The one-dimensional soft-Coulomb model of H–He–H

Four electrons on a continuous line repel by w(r) = 1/√(r² + 2.25), in atomic units. Fixed nuclei of charges 1, 2 and 1 at x = −2, 0 and 2 attract each with v(x) = −1/√((x + 2)² + 2.25) − 2/√(x² + 2.25) − 1/√((x − 2)² + 2.25). E is the lowest singlet, and E′ the lowest triplet. Nuclear repulsion is not included.

Bounds, including those on v, orbital energies and Onsager's cost, are rounded outwards (lower ones down, upper ones up). Gaps and the percentage recovered come from the printed numbers.

Cutting the line at ±22 with Neumann conditions can only lower E, and v ≥ −0.183 outside. With one, two, three or four electrons out there, their repulsion dropped and the rest bounded as below, the energy is at least −3.932 − 0.183 = −4.115, −3.240 − 2 × 0.183 = −3.606, −1.874 − 3 × 0.183 = −2.423 or −4 × 0.183 = −0.732. So a lower bound for |x| < 22 holds on the whole line, up to −4.115.

At the nuclei, v(0) = −1/√6.25 − 4/3 − 1/√6.25 = −2.133 and v(2) = −1/√18.25 − 2/√6.25 − 2/3 = −1.701. Inside the cuts, orbitals 1 to 5 have energies of at least −1.874, −1.443, −1.099, −0.813, −0.620. Dropping w gives E ≥ −2 × 1.874 − 2 × 1.443 = −6.634.

Onsager: w is positive definite, so the four electrons with countercharges 1.1, 1.1 and 1.1 at −2, 0 and 2 have energy ≥ 0, self-terms included. In place of their repulsion, v becomes 0.1/√((x + 2)² + 2.25) − 0.9/√(x² + 2.25) + 0.1/√((x − 2)² + 2.25), at a cost of ½(4 + 1.1² + 1.1² + 1.1²)w(0) + 2.42w(2) + 1.21w(4) ≤ 3.795. The new levels inside the cuts give E ≥ −2 × 0.339 − 2 × 0.126 − 3.795 = −4.725, recovering 81% of w's effect (about 2.37).

A preliminary trial state gives E ≤ −4.25. Bazley's inequality w ≥ P[P(w + c)⁻¹P]⁻¹P − c holds for any projection P and shift c > 0. If P keeps the orbital products with energy under the cutoff −4.25 + 6c, all others stay at or above −4.25, and a finite matrix gives the bound. Projected singly, the pairs in the orbitals (1,1,2,2), even or odd under exchange, would trade means for harmonic means:
pair | number | ⟨w⟩ | 1/⟨1/(w + 0.1)⟩ − 0.1
(1,1) even | 1 | 0.525 | 0.497
(1,2) odd | 3 | 0.437 − 0.070 ≈ 0.367 | 0.342
(1,2) even | 1 | 0.437 + 0.070 ≈ 0.507 | 0.475
(2,2) even | 1 | 0.417 | 0.359
First order is about −6.634 + 0.525 + 3 × 0.367 + 0.507 + 0.417 ≈ −4.084. The cutoff −3.65 keeps 549 singlets and gives −4.265. The best trial state's main configurations in the first eight orbitals have these uncertified weights.
orbitals | energy | in that matrix's lowest state | in the best trial state
(1,1,2,2) | −2 × 1.874 − 2 × 1.443 = −6.634 | 0.6915 | 0.6899
(1,1,2,4) | −2 × 1.874 − 1.443 − 0.813 = −6.004 | 0.1997 | 0.2004
(1,2,2,3) | −1.874 − 2 × 1.443 − 1.099 = −5.859 | 0.0612 | 0.0617
(1,1,3,3) | −2 × 1.874 − 2 × 1.099 = −5.946 | 0.0291 | 0.0292
(1,1,4,4) | −2 × 1.874 − 2 × 0.813 = −5.374 | 0.0056 | 0.0057
(1,2,3,4) | −1.874 − 1.443 − 1.099 − 0.813 = −5.229 | 0.0032 | 0.0033
(1,1,3,5) | −2 × 1.874 − 1.099 − 0.620 = −5.467 | 0.0031 | 0.0031
all others | – | 0.0066 | 0.0067

Rayleigh–Ritz with walls at ±22 gives upper bounds, and gaps are relative to w's effect, 2.37.
c | cutoff | Neumann states | lower | upper | gap | time
0.1 | −3.65 | 549 | −4.2641 | −4.2619 | 0.093% | 0.40 s
0.2 | −3.05 | 1341 | −4.26301 | −4.26210 | 0.038% | 1.6 s
With fewer states, Neumann cuts at ±5 give −4.310 inside but only −4.883 outside, and walls there give −4.201. Neumann cuts at ±9 give −4.264 inside but only −4.381 outside, and walls there give −4.261. Altogether −4.26301 ≤ E ≤ −4.26210.

The same method encloses the other state.
state | bound without w (inside the cuts) | main orbitals and weight | lower | upper | minus E
lowest triplet | −6.290 | (1,1,2,3), 61% | −4.1413 | −4.1396 | [0.12080, 0.12341]

Moving the three nuclei gives:
spacings | nuclear repulsion | that plus E | E′ − E
1, 1 | 4w(1) + w(2) = 2.6188 | [−2.0221, −2.0201] | [0.1169, 0.1349]
1.5, 1.5 | 4w(1.5) + w(3) = 2.1838 | [−2.2798, −2.2772] | [0.1322, 0.1375]
2, 2 | 4w(2) + w(4) = 1.834082 | [−2.42893, −2.42801] | [0.12080, 0.12341]
2.5, 2.5 | 4w(2.5) + w(5) = 1.5636 | [−2.4988, −2.4970] | [0.0929, 0.0984]
3.5, 3.5 | 4w(3.5) + w(7) = 1.1901 | [−2.5179, −2.5153] | [0.0320, 0.0377]
The total falls at each step outwards.